Squares of spin sums for a Heisenberg magnet on a graph of six sites and eight bonds

Site i has spin sᵢ and spin vector Sᵢ (ħ = 1). Enclose the lowest eigenvalue E₀ of
  (a) H = S₁·S₂ + S₁·S₃ + S₂·S₄ + S₃·S₄ + S₃·S₅ + S₃·S₆ + S₄·S₅ + S₄·S₆, with all spins 3/2
  (b) H = 4S₁·S₂ + S₁·S₃ + S₂·S₄ + 4S₃·S₄ + S₃·S₅ + S₃·S₆ + S₄·S₅ + S₄·S₆, with spin 5/2 on sites 1 and 2; 3/2 on sites 3, 4, 5 and 6

Bounds are rounded outwards (lower ones down, upper ones up). Percentages come from the rounded numbers as printed, and those for product states are rounded up.

(a) Each Sᵢ² is a number, so any diagonal may be added to the matrix of couplings. The diagonal (2, 2, 2, 2, 3/2, 3/2) makes it positive semidefinite:
  2H + 2S₁² + 2S₂² + 2S₃² + 2S₄² + (3/2)S₅² + (3/2)S₆² = (1/2)(2S₁ + S₂ + S₃)² + (1/6)(3S₂ − S₃ + 2S₄)² + (1/6)(2S₃ + 2S₄ + 3S₅)² + (1/6)(2S₃ + 2S₄ + 3S₆)².
So E₀ ≥ −[2·(15/4) + 2·(15/4) + 2·(15/4) + 2·(15/4) + (3/2)·(15/4) + (3/2)·(15/4)]/2 = −165/8 = −20.625. Not every square can vanish:
  (2S₁ + S₂ + S₃)² ≥ 3. With A = S₁ and B = S₂ + S₃ it equals 2(A + B)² + 2A² − B², which is least when A + B, A and B have the spins 1/2, 3/2 and 2.
  (2S₃ + 2S₄ + 3S₅)² ≥ 15/4. With A = S₃ + S₄ and B = S₅ it equals 6(A + B)² − 2A² + 3B², which is least when the spins are 1/2, 2 and 3/2.
  (2S₃ + 2S₄ + 3S₆)² ≥ 15/4. With A = S₃ + S₄ and B = S₆ it equals 6(A + B)² − 2A² + 3B², which is least when the spins are 1/2, 2 and 3/2.
This adds [(1/2)·3 + (1/6)·(15/4) + (1/6)·(15/4)]/2, and E₀ ≥ −77/4 = −19.25.

For an upper bound, take coherent spins in a plane, with sites 1 to 6 at 0°, 150°, 210°, 300°, 60°, 90°. Each bond gives its coupling times sᵢsⱼ times a cosine. Leaving out any zeros, ⟨H⟩ = (9/4)·(−√3/2) + (9/4)·(−√3/2) + (9/4)·(−√3/2) + (9/4)·(−√3/2) + (9/4)·(−1/2) + (9/4)·(−1/2) + (9/4)·(−√3/2) = −9/4 − 45√3/8 ≤ −11.9927. For classical vectors of lengths sᵢ the same identity gives H ≥ −99/8, so no product state is more than 3.2% deeper.

To do better, take the state with
  S₅ + S₆ (spin 3) and S₃ + S₄ (spin 3) coupled to spin 0, with scalar product −12
  the singlet S₁·S₂ = −15/4
In a group of sites at its largest spin p, Sᵢ acts as sᵢ/p times the group's spin, and an inner bond gives sᵢsⱼ. A bond between separate factors of the state gives ⟨Sᵢᶻ⟩⟨Sⱼᶻ⟩. This gives ⟨H⟩ = −15/4 + 9/4 − 3 − 3 − 3 − 3 = −27/2 = −13.5.

Hence −19.25 ≤ E₀ ≤ −13.5, a gap of 43% of the trial energy's depth below the spectrum's mean (at 0). Numerically (uncertified) E₀ ≈ −15.8447, so the lower bound has 59% of the slack.

(b) The diagonal (9/2, 9/2, 6, 6, 1/2, 1/2) makes the couplings positive semidefinite:
  2H + (9/2)S₁² + (9/2)S₂² + 6S₃² + 6S₄² + (1/2)S₅² + (1/2)S₆² = (1/2)(2S₃ + 2S₄ + S₅)² + (1/2)(2S₃ + 2S₄ + S₆)² + (1/2)(S₁ + 2S₃)² + 4(S₁ + S₂)² + (1/2)(S₂ + 2S₄)².
So E₀ ≥ −[(9/2)·(35/4) + (9/2)·(35/4) + 6·(15/4) + 6·(15/4) + (1/2)·(15/4) + (1/2)·(15/4)]/2 = −255/4 = −63.75. Also
  (2S₃ + 2S₄ + S₅)² ≥ 7/4. With A = S₃ + S₄ and B = S₅ it equals 2(A + B)² + 2A² − B², which is least when the spins are 1/2, 1 and 3/2.
  (2S₃ + 2S₄ + S₆)² ≥ 7/4. With A = S₃ + S₄ and B = S₆ it equals 2(A + B)² + 2A² − B², which is least when the spins are 1/2, 1 and 3/2.
  (S₁ + 2S₃)² ≥ 11/4. With A = S₁ and B = S₃ it equals 2(A + B)² − A² + 2B², which is least when the spins are 1, 5/2 and 3/2.
  (S₂ + 2S₄)² ≥ 11/4. With A = S₂ and B = S₄ it equals 2(A + B)² − A² + 2B², which is least when the spins are 1, 5/2 and 3/2.
This adds [(1/2)·(7/4) + (1/2)·(7/4) + (1/2)·(11/4) + (1/2)·(11/4)]/2, and E₀ ≥ −123/2 = −61.5.

For an upper bound, take coherent spins in a plane, with sites 1 to 6 at 0°, 180°, 180°, 330°, 60°, 60°. Then ⟨H⟩ = 25·(−1) + (15/4)·(−1) + (15/4)·(−√3/2) + 9·(−√3/2) + (9/4)·(−1/2) + (9/4)·(−1/2) = −31 − 51√3/8 ≤ −42.0418. For classical vectors the same identity gives H ≥ −171/4, so no product state is more than 1.7% deeper.

To do better, take the state with
  S₂ + S₃ (spin 4) and S₁ + S₄ (spin 4) coupled to spin 0, with scalar product −20
  S₅ᶻ = S₆ᶻ = 3/2
This gives ⟨H⟩ = 4·(−125/16) − 75/16 − 75/16 + 4·(−45/16) = −415/8 = −51.875.

Hence −61.5 ≤ E₀ ≤ −51.875, a gap of 19% of the trial energy's depth below the spectrum's mean (at 0). Numerically E₀ ≈ −54.5510, so the lower bound has 72% of the slack.